Exactly solvable pieces for the spin-2 Heisenberg model on the rhombus-decorated face-centred cubic lattice

Spins 2 sit on the infinite face-centred cubic lattice with every bond replaced by two paths of two bonds. Its 3D cell has 13 sites (A, B1 to B12), and B1(0,−1,−1) is B1 shifted by (0,−1,−1) cells. Each cell's 24 bonds are equivalent, with J = 1: A–B1, A–B1(0,−1,−1), A–B2, A–B2(0,1,1), A–B3, A–B3(−1,0,−1), A–B4, A–B4(1,−1,0), A–B5, A–B5(0,0,1), A–B6, A–B6(−1,1,0), A–B7, A–B7(1,0,0), A–B8, A–B8(0,1,0), A–B9, A–B9(0,1,0), A–B10, A–B10(0,0,−1), A–B11, A–B11(1,0,1), A–B12, A–B12(−1,0,0).
H = Σ J Sᵢ·Sⱼ counts each bond once, with ħ = 1. Bound the ground-state energy per site, e.

Decimal bounds are rounded outwards (lower ones down, upper ones up). Gaps and percentages come from the printed numbers.

Let c be the mean of ⟨S·S⟩ over the bonds. There are 24/13 bonds per site, so e = (24/13)c. An operator inequality on a small piece, averaged over its symmetry copies, constrains c in any state. Minimizing e under such constraints gives a lower bound. A piece's sites are numbered as listed, and a sum of spins shares its letter with its quantum number.

Single bonds allow −6 ≤ c ≤ 4, so e ≥ −144/13, with the optimum c = −6.

Stars.
(a) On the 24-arm star {A, B1, B2, B3, B4, B5, B6, B7, B8, B9, B10, B11, B12, B5(0,0,1), B7(1,0,0), B8(0,1,0), B9(0,1,0), B10(0,0,−1), B12(−1,0,0), B1(0,−1,−1), B2(0,1,1), B3(−1,0,−1), B4(1,−1,0), B6(−1,1,0), B11(1,0,1)}, K = S₂+…+S₂₅ and T = S₁+K give S₁·K = (1/2)T(T+1) − (1/2)K(K+1) − 3, with minimum −98 at (K, T) = (48, 46) (next −96 at (47, 45), then −94 at (46, 44)). Its 24 bonds give 24c ≥ −98, which the last optimum's −144 violates.
By (a), e = (1/13)(24c) ≥ −98/13, now at c = −49/12.

Complete multipartite pieces.
(b) On the square {A, A(1,0,0), B12, B7(1,0,0)} (opposite corners first), K = S₁+S₂, L = S₃+S₄ and T = K+L give K·L = (1/2)T(T+1) − (1/2)L(L+1) − (1/2)K(K+1), with minimum −20 at (K, L, T) = (4, 4, 0) (next −19 at (4, 4, 1)). Its four bonds give 4c ≥ −20, which the last optimum's −49/3 satisfies.
They gain nothing, as c = −49/12 still satisfies the one inequality kept for these pieces.

Trial states give upper bounds.
Put B1, B2, B3, B4, B5, B6, B7, B8, B9, B10, B11 and B12 down and A up in every cell. Then 24 of 24 bonds are antiparallel, so c = −4 and e ≤ −96/13 < −7.3846.
On each antiparallel bond, with i up and j down, now apply exp(−2iθ SˣᵢSʸⱼ), and write s = sin θ, u = cos θ. These gates commute, and a partner of spin S shortens a site's mean spin by u^(2S). Summing 2S over a site's partners gives m = 96 (A) and 8 (B1, B2, B3, B4, B5, B6, B7, B8, B9, B10, B11, B12). With g = uᵐ⁻¹, a gated bond's ⟨S·S⟩ is multiplied by gᵢgⱼ + s(gᵢ + gⱼ):
  c = −4u¹⁰² − 4su⁷ − 4su⁹⁵
At s = 0.02, c ≈ −4.0776 and e ≤ −7.5278.

Each row keeps the pieces above it, except in the last column. Gaps run from the exact fractions above to the −7.5278 of the gated state, relative to its magnitude.
pieces added | inequalities kept for these pieces (the strongest for each left side) | e ≥ | gap | e ≥ from these and single bonds
single bonds | 2 | −11.0770 | 47% | −11.0770
stars | 1 | −7.5385 | 0.14% | −7.5385
complete multipartite pieces | 1 | −7.5385 | 0.14% | −9.2308
The last column also rests on:
  for complete multipartite pieces, e = (6/13)(4c) ≥ −120/13

So −7.5385 ≤ e ≤ −7.5278.